The Ising ferromagnet in a field on a two-dimensional net with coordination 4 and 6, from its Lee–Yang zeros

The infinite net has sites A, B and C in each cell (r₁,r₂). The bonds are A–A(0,1), A–B, A–C, A–C(1,0), A–C(1,−1), B–B(0,1), B–C and their translates, where a bare letter means cell 0. Relative to all spins up, each bond of unlike spins has weight u = e^(−2βJ) = 3/5, and each down spin z = e^(−2βh) = 1/3. Bound p = lim (ln Z)/N per site.

Bounds are rounded outwards (lower ones down, upper ones up), and the table's gaps come from the printed numbers.

By Lee and Yang all zeros lie at z = e^(iθ), so p is the mean of g(x) = ½ ln(4/9 + (1/3)x) over x = 2 − 2cos θ in [0, 4], and g's derivatives alternate in sign. The cluster expansion p = Σ bₖzᵏ gives cₖ = ⟨cos kθ⟩ = −k bₖ, and then ⟨x⟩ = 2 − 2c₁, ⟨x²⟩ = 6 − 8c₁ + 2c₂, and so on.

A cell has two sites of coordination 4 and one site of coordination 6, seven bonds, two triangles and one four-ring. Expanding the density of down spins on Weitz's tree of self-avoiding walks gives, per cell of three sites:
3b₁ = 2u⁴ + u⁶, so c₁ ≈ −0.1020
3b₂ = 2u⁶ + u⁸ − 3u¹⁰ − (3/2)u¹², so c₂ ≈ −0.05914
3b₃ = 4u⁸ − (28/3)u¹² − 7u¹⁴ + 10u¹⁶ + (10/3)u¹⁸, so c₃ ≈ −0.04454
3b₄ = 9u¹⁰ − u¹² − 36u¹⁴ − (39/2)u¹⁶ + 72u¹⁸ + (41/2)u²⁰ − 37u²² − (35/4)u²⁴, so c₄ ≈ −0.03475
3b₅ = 26u¹² − 6u¹⁴ − 169u¹⁶ + 34u¹⁸ + (1642/5)u²⁰ + 89u²² − 435u²⁴ − 34u²⁶ + 142u²⁸ + (126/5)u³⁰, so c₅ ≈ −0.03137
3b₆ = 3u¹² + 78u¹⁴ − 68u¹⁶ − (1987/3)u¹⁸ + 560u²⁰ + 1385u²² − (362/3)u²⁴ − 2814u²⁶ + (87/2)u²⁸ + 2327u³⁰ − 101u³² − 554u³⁴ − 77u³⁶, so c₆ ≈ −0.03011
The next cₖ are about −0.0277, −0.0255, −0.0240.

For k = 0, 1, …, the moments mₖ = ⟨xᵏ⟩ begin 1, 34436/15625, then about 6.69735, 22.4380, 78.7502, 284.004. The means of (4 − x)xᵏ begin 28064/15625, then about 2.11827, 4.35136, 11.0019, 30.9970. These means, and the rules and series below, use the unrounded cₖ.

A Gauss, Radau or Lobatto rule replaces the spectrum by a few weighted nodes with the same moments up to order K, fixing none, one or both ends of x's range as nodes. The others are the roots of a polynomial that is orthogonal under the weight which vanishes at those ends. The rule integrates a Hermite interpolant of g, whose remainder has one sign, so rules with a node at 0 give lower bounds and the others upper bounds.
K = 1: Lobatto gives 0.4490 g(0) + 0.5510 g(4) ≈ −0.1821 + 0.1585, so p ≥ −0.024.
   Gauss gives g(2.204), so p ≤ 0.083.
K = 2: Radau gives 0.2748 g(0) + 0.7252 g(3.039) ≈ −0.1114 + 0.1366, so p ≥ 0.025.
   Radau gives 0.63677 g(1.1794) + 0.3632 g(4) ≈ −0.0564 + 0.1045, so p ≤ 0.049.
K = 3: Lobatto gives 0.19123 g(0) + 0.52996 g(2.0542) + 0.2788 g(4) ≈ −0.07754 + 0.03219 + 0.08021, so p ≥ 0.0348.
   Gauss, from the roots of x² − 4.172325x + 2.498059, gives 0.456764 g(0.724540) + 0.543236 g(3.44778) ≈ −0.086086 + 0.126591, so p ≤ 0.0406.
K = 4: Radau, from the roots of x² − 5.0650x + 5.2107, gives 0.14304 g(0) + 0.41314 g(1.4358) + 0.44382 g(3.6292) ≈ −0.05800 − 0.01654 + 0.11169, so p ≥ 0.0371.
   Radau, from the roots of x² − 3.1676x + 1.3131, gives 0.3505 g(0.4905) + 0.42774 g(2.677) + 0.22172 g(4) ≈ −0.0872 + 0.0621 + 0.0638, so p ≤ 0.0387.

Gaps are relative to the last row's midpoint, p ≈ 0.0380.
K | p ≥ | p ≤ | gap/p
5 | 0.03773 | 0.03815 | 1.1%
6 | 0.03789 | 0.03802 | 0.34%
7 | 0.037943 | 0.037978 | 0.092%
8 | 0.0379562 | 0.0379662 | 0.026%
9 | 0.0379600 | 0.0379630 | 0.0079%
These rules and 9 exact moments took 2 s. Up to K = 1 the lower rules don't beat the trivial p ≥ 0. The cluster expansion begins with about 0.033984 + 0.0032853 + 0.00054990 + 0.00010726 ≈ 0.03793. Over a range of z, until the bounds grow wide, K = 8 gives:
z | p ≥ | p ≤
1/10 | 0.010506 | 0.010507
1/4 | 0.027609 | 0.027610
1/3 | 0.037956 | 0.037967
1/2 | 0.06089 | 0.06125
3/4 | 0.098 | 0.111

The magnetization is M = ⟨(8/9)/(4/9 + (1/3)x)⟩. That function's derivatives have the opposite signs, so the K = 9 rules swap sides and give 0.914329 ≤ M ≤ 0.914389. Using only |cₖ| ≤ 1 beyond order 9 would leave a gap of 4.9×10⁻⁶ in p, 1.6 times the one in the row K = 9.